Three-index conditions on a few orbitals: the beryllium hydride dimer (Be₂H₄), (8e, 10o)

The model geometry is planar D2h, with these bond lengths in Å: Be1–H1, Be1–H2, Be2–H1, Be2–H2 1.50; Be1–H3, Be2–H4 1.34. Angle: Be2–H1–Be1 86°. H is the Coulomb Hamiltonian of 8 electrons in the 10 natural orbitals of a ¹Ag CASSCF/def2-SVP solution, with 2 inner orbitals (1 ag, 1 b₁u) kept full. This finite model is defined by its integrals in double precision, and its lower bounds say nothing about the continuum.

Orbitals (D2h labels; main atomic weights; outer means beyond the valence shells):
1 (ag): σ(Be1–H3, Be2–H4); H3/H4 1s 71%, Be 2s 19%
2 (b₁u): σ(Be1–H3, Be2–H4); H3/H4 1s 67%, Be 2s 26%
3 (ag): σ(Be–H); H1/H2 1s 58%, Be 2s 26%
4 (b₂u): σ(Be–H); H1/H2 1s 86%, Be 2p 13%
5 (ag): σ*(Be–H); H1/H2 1s 40%, Be 2s 30%
6 (b₃g): nonbonding; Be 2p 81%, non-valence 19%
7 (b₁u): nonbonding; Be 2s 48%, Be 2p 31%, non-valence 13%
8 (b₂u): σ*(Be–H); Be 2p 81%, H1/H2 1s 12%
9 (b₂g), 10 (b₃u): partly outer H3/H4 p

The determinant Φ with occupations |2222000000⟩ lies at −31.5392 hartree. E is H's lowest singlet eigenvalue, in millihartree (mEh) from there, and −E will be called the correlation energy. On which orbitals must T1 and T2′ be imposed to mend the DQG lower bound?

Energy bounds are rounded outwards (lower ones down, upper ones up). The gaps and percentages that follow come from the printed numbers.

⟨H⟩ is linear in the one- and two-electron density matrices (the moments), so its minimum under conditions that every state obeys is a lower bound, here certified in interval arithmetic. The minimizing moments are called the optimum. With annihilators a, occupations n = a†a and their total N, ⟨B†B⟩ ≥ 0 for any linear combination B of monomials aa (D), a†a† (Q) or a†a (G). For aaa (T1) or a†aa (T2), the three-electron terms cancel in ⟨B†B + BB†⟩ ≥ 0. T2′ is ⟨B†B + CC†⟩ ≥ 0, where C is of type a†aa and B adds single annihilators to it. The moments are spin-invariant, and obey the sum rules ⟨X(N − 8)⟩ = ⟨XS_z⟩ = 0 for X = 1 or a†a.

Full CI (1,872 ¹Ag functions) gives a state Ψ with the leading weights |2222000000⟩ 0.967, |2211011000⟩ 0.0059, |2211100100⟩ 0.0058, |2220200000⟩ 0.0038, |2220020000⟩ 0.0032, |1122000011⟩ 0.0024 and occupations 1.994, 1.994, 1.978, 1.968, 0.018, 0.015, 0.012, 0.011, 0.005, 0.005. Ψ proves E ≤ −51.6171 and is numerically exact, so a lower bound's gap to that is its own slack. DQG gives E ≥ −57.49 in 0.2 s, a gap of 5.8729 mEh, or 11% of the correlation energy.

Restricted to k orbitals, T1 and T2′ are matrices with one row for each operator, or k(2k² − k + 1) spin-adapted rows. The DQG optimum, with (uncertified) occupations 1.992, 1.991, 1.975, 1.966, 0.019, 0.018, 0.013, 0.014, 0.006, 0.005, violates them by over 10⁻⁵ on 13 of the 45 pairs, 97 of the 120 triples and 207 of the 210 quadruples of orbitals. An eigenvalue is the least value of a condition's mean square over B with coefficients of norm 1. Each line below adds the conditions on one of the most violated sets to DQG, or on all sets of a size at once, as separate matrices.
orbitals | rows | lowest eigenvalue | E ≥ | DQG gap closed
{3,5} | 14 | −0.0020 | −57.40 | 1.5%
{6,10} | 14 | −0.00084 | −57.49 | 0%
{3,5,8} | 48 | −0.0023 | −57.23 | 4.4%
{3,4,5} | 48 | −0.0022 | −57.29 | 3.4%
{1,3,5} | 48 | −0.0022 | −57.38 | 1.9%
{1,2,9,10} | 116 | −0.0044 | −57.24 | 4.3%
{2,3,5,7} | 116 | −0.0028 | −57.28 | 3.6%
{3,4,5,8} | 116 | −0.0027 | −56.88 | 10%
{1,3,5,8} | 116 | −0.0025 | −57.10 | 6.6%
all pairs | 630 | – | −57.36 | 2.2%
all triples | 5760 | – | −56.78 | 12%

Now grow the best of those quadruples, 3, 4 [σ(Be–H)] and 5, 8 [σ*(Be–H)], by adding each time the orbital that exposes the lowest eigenvalue. The DQG optimum violates T1 on the set. Take B₁ = a₅↑a₄↑a₃↓ and B₂ = a₅↓a₄↑a₃↑ (braces are anticommutators).
rounded mean of | Ψ | DQG
{B₁†, B₁} = n₃↓n₄↑n₅↑ + (1−n₃↓)(1−n₄↑)(1−n₅↑) = 1 − n₃↓ − n₄↑ − n₅↑ + n₃↓n₄↑ + n₃↓n₅↑ + n₄↑n₅↑ | 0.0053 | 0.0023
{B₂†, B₂} = n₃↑n₄↑n₅↓ + (1−n₃↑)(1−n₄↑)(1−n₅↓) | 0.0005 | 0.0002
{B₁†, B₂} = [n₄↑ + (1−n₄↑)]a†₃↓a†₅↑a₅↓a₃↑ = a†₃↓a†₅↑a₅↓a₃↑ | 0.0004 | 0.0014
In the last column the cross term's size exceeds the Cauchy–Schwarz limit √(0.0023×0.0002) = 0.0007. For B = B₁ − 2B₂, ⟨B†B + BB†⟩ = 0.0023 + 4×0.0002 − 4×0.0014 = −0.0025, against 0.0057 in Ψ.
The DQG optimum violates T2′ on the set. Take B₁ = a†₈↓a₈↑a₄↑ and B₂ = a†₅↓a₅↑a₄↑.
rounded mean of | Ψ | DQG
{B₁†, B₁} = n₄↑n₈↑(1−n₈↓) + (1−n₄↑)(1−n₈↑)n₈↓ = n₈↓ + n₄↑n₈↑ − n₄↑n₈↓ − n₈↑n₈↓ | 0.0036 | 0.0040
{B₂†, B₂} = n₄↑n₅↑(1−n₅↓) + (1−n₄↑)(1−n₅↑)n₅↓ | 0.0025 | 0.0002
{B₁†, B₂} = [n₄↑ + (1−n₄↑)]a†₅↓a†₈↑a₈↓a₅↑ = a†₅↓a†₈↑a₈↓a₅↑ | −0.0029 | −0.0022
In the last column the cross term's size exceeds the Cauchy–Schwarz limit √(0.0040×0.0002) = 0.0009. For B = B₁ + 2B₂, ⟨B†B + BB†⟩ = 0.0040 + 4×0.0002 − 4×0.0022 = −0.0040, against 0.0020 in Ψ. With 116 rows on {3,4,5,8} (0.3 s), E ≥ −56.88: 10% of the DQG gap is closed.

Adding orbital 1, 2, 6, 7, 9 or 10 would expose an eigenvalue of −0.0019, −0.00076, −0.0013, −0.0011, −0.0021 or −0.0013, so 9 [partly outer H3/H4 p] is next. The previous optimum violates T2′ on the enlarged set. Take B₁ = a†₈↓a₈↑a₅↑ and B₂ = a†₉↓a₉↑a₅↑.
rounded mean of | Ψ | optimum
{B₁†, B₁} = n₅↑n₈↑(1−n₈↓) + (1−n₅↑)(1−n₈↑)n₈↓ = n₈↓ + n₅↑n₈↑ − n₅↑n₈↓ − n₈↑n₈↓ | 0.0004 | 0.0003
{B₂†, B₂} = n₅↑n₉↑(1−n₉↓) + (1−n₅↑)(1−n₉↑)n₉↓ | 0.0012 | −0.0001
{B₁†, B₂} = [n₅↑ + (1−n₅↑)]a†₈↑a†₉↓a₉↑a₈↓ = a†₈↑a†₉↓a₉↑a₈↓ | 0.0000 | 0.0007
The last column's −0.0001 for B₂ is already impossible, and the cross term makes it worse. For B = B₁ − B₂, ⟨B†B + BB†⟩ = 0.0003 − 0.0001 − 2×0.0007 = −0.0012, against 0.0016 in Ψ. With 230 rows on {3,4,5,8,9} (0.3 s), E ≥ −56.82: 11% of the DQG gap is closed.

Adding orbital 1, 2, 6, 7 or 10 would expose an eigenvalue of −0.0018, −0.00078, −0.0019, −0.0014 or −0.0026, so 10 [partly outer H3/H4 p] is next. The previous optimum violates T2′ on the enlarged set. For B = a†₁₀↓a₉↑a₈↓, {B†, B} = n₈↓n₉↑(1−n₁₀↓) + (1−n₈↓)(1−n₉↑)n₁₀↓ = n₁₀↓ + n₈↓n₉↑ − n₈↓n₁₀↓ − n₉↑n₁₀↓ has the mean 0.0011 in Ψ, but −0.0011 in that optimum. With 402 rows on {3,4,5,8,9,10} (0.3 s), E ≥ −56.60: 15% of the DQG gap is closed.

Adding orbital 1, 2, 6 or 7 would expose an eigenvalue of −0.0015, −0.00080, −0.0017 or −0.0020, so 7 [nonbonding] is next. The previous optimum violates T1 on the enlarged set. Take B₁ = a₇↑a₅↓a₅↑ and B₂ = a₇↑a₃↓a₃↑.
rounded mean of | Ψ | optimum
{B₁†, B₁} = n₅↑n₅↓n₇↑ + (1−n₅↑)(1−n₅↓)(1−n₇↑) = 1 − n₅↑ − n₅↓ − n₇↑ + n₅↑n₅↓ + n₅↑n₇↑ + n₅↓n₇↑ | 0.9820 | 0.9820
{B₂†, B₂} = n₃↑n₃↓n₇↑ + (1−n₃↑)(1−n₃↓)(1−n₇↑) | 0.0045 | 0.0020
{B₁†, B₂} = [n₇↑ + (1−n₇↑)]a†₅↑a†₅↓a₃↓a₃↑ = a†₅↑a†₅↓a₃↓a₃↑ | −0.0455 | −0.0523
In the last column the cross term's size exceeds the Cauchy–Schwarz limit √(0.9820×0.0020) = 0.0443. For B = B₁ + 14B₂, ⟨B†B + BB†⟩ = 0.9820 + 196×0.0020 − 28×0.0523 = −0.0904, against 0.5900 in Ψ.
The previous optimum violates T2′ on the enlarged set. Take B₁ = a†₃↓a₇↑a₄↑ and B₂ = a†₄↓a₇↑a₃↑.
rounded mean of | Ψ | optimum
{B₁†, B₁} = (1−n₃↓)n₄↑n₇↑ + n₃↓(1−n₄↑)(1−n₇↑) = n₃↓ − n₃↓n₄↑ − n₃↓n₇↑ + n₄↑n₇↑ | 0.0105 | 0.0130
{B₂†, B₂} = n₃↑(1−n₄↓)n₇↑ + (1−n₃↑)n₄↓(1−n₇↑) | 0.0043 | 0.0012
{B₁†, B₂} = −[n₇↑ + (1−n₇↑)]a†₄↑a†₄↓a₃↓a₃↑ = −a†₄↑a†₄↓a₃↓a₃↑ | −0.0063 | −0.0060
In the last column the cross term's size exceeds the Cauchy–Schwarz limit √(0.0130×0.0012) = 0.0039. For B = B₁ + 2B₂, ⟨B†B + BB†⟩ = 0.0130 + 4×0.0012 − 4×0.0060 = −0.0062, against 0.0025 in Ψ. With 644 rows on {3,4,5,7,8,9,10} (0.5 s), E ≥ −56.23: 21% of the DQG gap is closed.

Adding orbital 1, 2 or 6 would expose an eigenvalue of −0.0022, −0.0023 or −0.0022, so 2 [σ(Be1–H3, Be2–H4)] is next. With 968 rows on {2,3,4,5,7,8,9,10} (0.8 s), E ≥ −55.85: 28% of the DQG gap is closed.

Adding orbital 1 or 6 would expose an eigenvalue of −0.0032 or −0.0032, so 6 [nonbonding] is next. With 1,386 rows on {2,3,4,5,6,7,8,9,10} (1.8 s), E ≥ −53.86: 62% of the DQG gap is closed.

Orbital 1 [σ(Be1–H3, Be2–H4)] comes last. With 1,910 rows on {1,2,3,4,5,6,7,8,9,10} (3.6 s), E ≥ −51.6792: 99% of the DQG gap is closed, and 0.0621 mEh (0.12% of the correlation energy) is left.

Leaving one orbital out loses part of the full gain, from DQG to T1 and T2′ on all orbitals:
orbital | occupation in Ψ | E ≥ | share of the full gain lost
1 [σ(Be1–H3, Be2–H4)] | 1.994 | −53.86 | 38%
2 [σ(Be1–H3, Be2–H4)] | 1.994 | −54.05 | 41%
3 [σ(Be–H)] | 1.978 | −53.88 | 38%
4 [σ(Be–H)] | 1.968 | −53.91 | 38%
5 [σ*(Be–H)] | 0.018 | −53.75 | 36%
6 [nonbonding] | 0.015 | −54.51 | 49%
7 [nonbonding] | 0.012 | −53.81 | 37%
8 [σ*(Be–H)] | 0.011 | −54.65 | 51%
9 [partly outer H3/H4 p] | 0.005 | −52.285 | 10%
10 [partly outer H3/H4 p] | 0.005 | −52.292 | 11%

So 9 of the 10 orbitals, with 73% of the rows, bring 62% of what all 10 gain.